Zero-energy scattering off a soft barrier

(a) In three dimensions H = −∇² + V (ħ²/2m = 1), with V = 20 + 20r for r < 1 and V = 0 beyond. The regular zero-energy solution with ℓ = 1 has the radial part r(1 − a/r³) outside. Enclose a.
(b) As in (a), with V = 20 + 40r in place of 20 + 20r.
(c) As in (a), with V = 20 + 60r in place of 20 + 20r.

Bounds are rounded outwards (lower ones down, upper ones up). Gaps and percentages come from the rounded numbers as printed.

(a) Write that part as rf. Then f + Kf = 1, where K takes each rⁿ in Vf to ((n + 5)/3 − rⁿ⁺²)/((n + 2)(n + 5)). K is positive for the product (f, g) = (1/3)∫Vfg r⁴dr, and a = (1, (1 + K)⁻¹1). The Born terms are mₖ = (1, Kᵏ1).

m₀ = (1, 1) = 4/3 + 10/9 = 22/9. As K ≥ 0, a ≤ 22/9 < 2.445.

K1 = 50/9 − 2r² − 10r³/9, so m₁ = (1, K1) = 200/27 + 500/81 − 40/21 − 70/27 − 200/243 = 14050/1701. Schwinger's a ≥ 2(1, g) − (g, (1 + K)g) with constant g gives a ≥ m₀²/(m₀ + m₁) = (22/9)²/(18208/1701) = 2541/4552 > 0.558.

m₂ = (K1, K1) = 10000/243 + 25000/729 − 4000/189 − 7000/243 − 13520/2187 + 152/27 + 9200/2673 + 500/729 = 4892084/168399. The same step on m₀ − a = (1, K(1 + K)⁻¹1) gives a ≤ m₀ − m₁²/(m₁ + m₂) = 22/9 − (14050/1701)²/(6283034/168399) < 0.616.

So 0.558 ≤ a ≤ 0.616, a gap of 9.8% of a itself. Numerically (uncertified) a ≈ 0.5941. On the same scale the lower bound misses it by 6.1%, and the upper bounds 2.445 and 0.616 by 312% and 3.7%. The partial sums of the Born series Σ(−1)ᵏmₖ are 2.44, −5.82 and 23.2, and it diverges, since its terms have begun to grow.

(b) m₀ = (1, 1) = 4/3 + 20/9 = 32/9. As K ≥ 0, a ≤ 32/9 < 3.556.

K1 = 70/9 − 2r² − 20r³/9, so m₁ = (1, K1) = 280/27 + 1400/81 − 40/21 − 140/27 − 800/243 = 29380/1701. Schwinger's a ≥ 2(1, g) − (g, (1 + K)g) with constant g gives a ≥ m₀²/(m₀ + m₁) = (32/9)²/(35428/1701) = 5376/8857 > 0.606.

m₂ = (K1, K1) = 19600/243 + 98000/729 − 800/27 − 19600/243 − 105520/2187 + 304/27 + 36800/2673 + 4000/729 = 2094544/24057. The same step on m₀ − a = (1, K(1 + K)⁻¹1) gives a ≤ m₀ − m₁²/(m₁ + m₂) = 32/9 − (29380/1701)²/(17570428/168399) < 0.697.

So 0.606 ≤ a ≤ 0.697, a gap of 14% of a itself. Numerically (uncertified) a ≈ 0.6562. On the same scale the lower bound misses it by 7.7%, and the upper bounds 3.556 and 0.697 by 442% and 6.2%. The partial sums of the Born series Σ(−1)ᵏmₖ are 3.56, −13.7 and 73.3, and it diverges, since its terms have begun to grow.

(c) m₀ = (1, 1) = 4/3 + 10/3 = 14/3. As K ≥ 0, a ≤ 14/3 < 4.667.

K1 = 10 − 2r² − 10r³/3, so m₁ = (1, K1) = 40/3 + 100/3 − 40/21 − 70/9 − 200/27 = 5590/189. Schwinger's a ≥ 2(1, g) − (g, (1 + K)g) with constant g gives a ≥ m₀²/(m₀ + m₁) = (14/3)²/(6472/189) = 1029/1618 > 0.635.

m₂ = (K1, K1) = 400/3 + 1000/3 − 800/21 − 1400/9 − 3920/27 + 152/9 + 9200/297 + 500/27 = 403772/2079. The same step on m₀ − a = (1, K(1 + K)⁻¹1) gives a ≤ m₀ − m₁²/(m₁ + m₂) = 14/3 − (5590/189)²/(66466/297) < 0.758.

So 0.635 ≤ a ≤ 0.758, a gap of 18% of a itself. Numerically (uncertified) a ≈ 0.6963. On the same scale the lower bound misses it by 8.8%, and the upper bounds 4.667 and 0.758 by 570% and 8.9%. The partial sums of the Born series Σ(−1)ᵏmₖ are 4.67, −24.9 and 169, and it diverges, since its terms have begun to grow.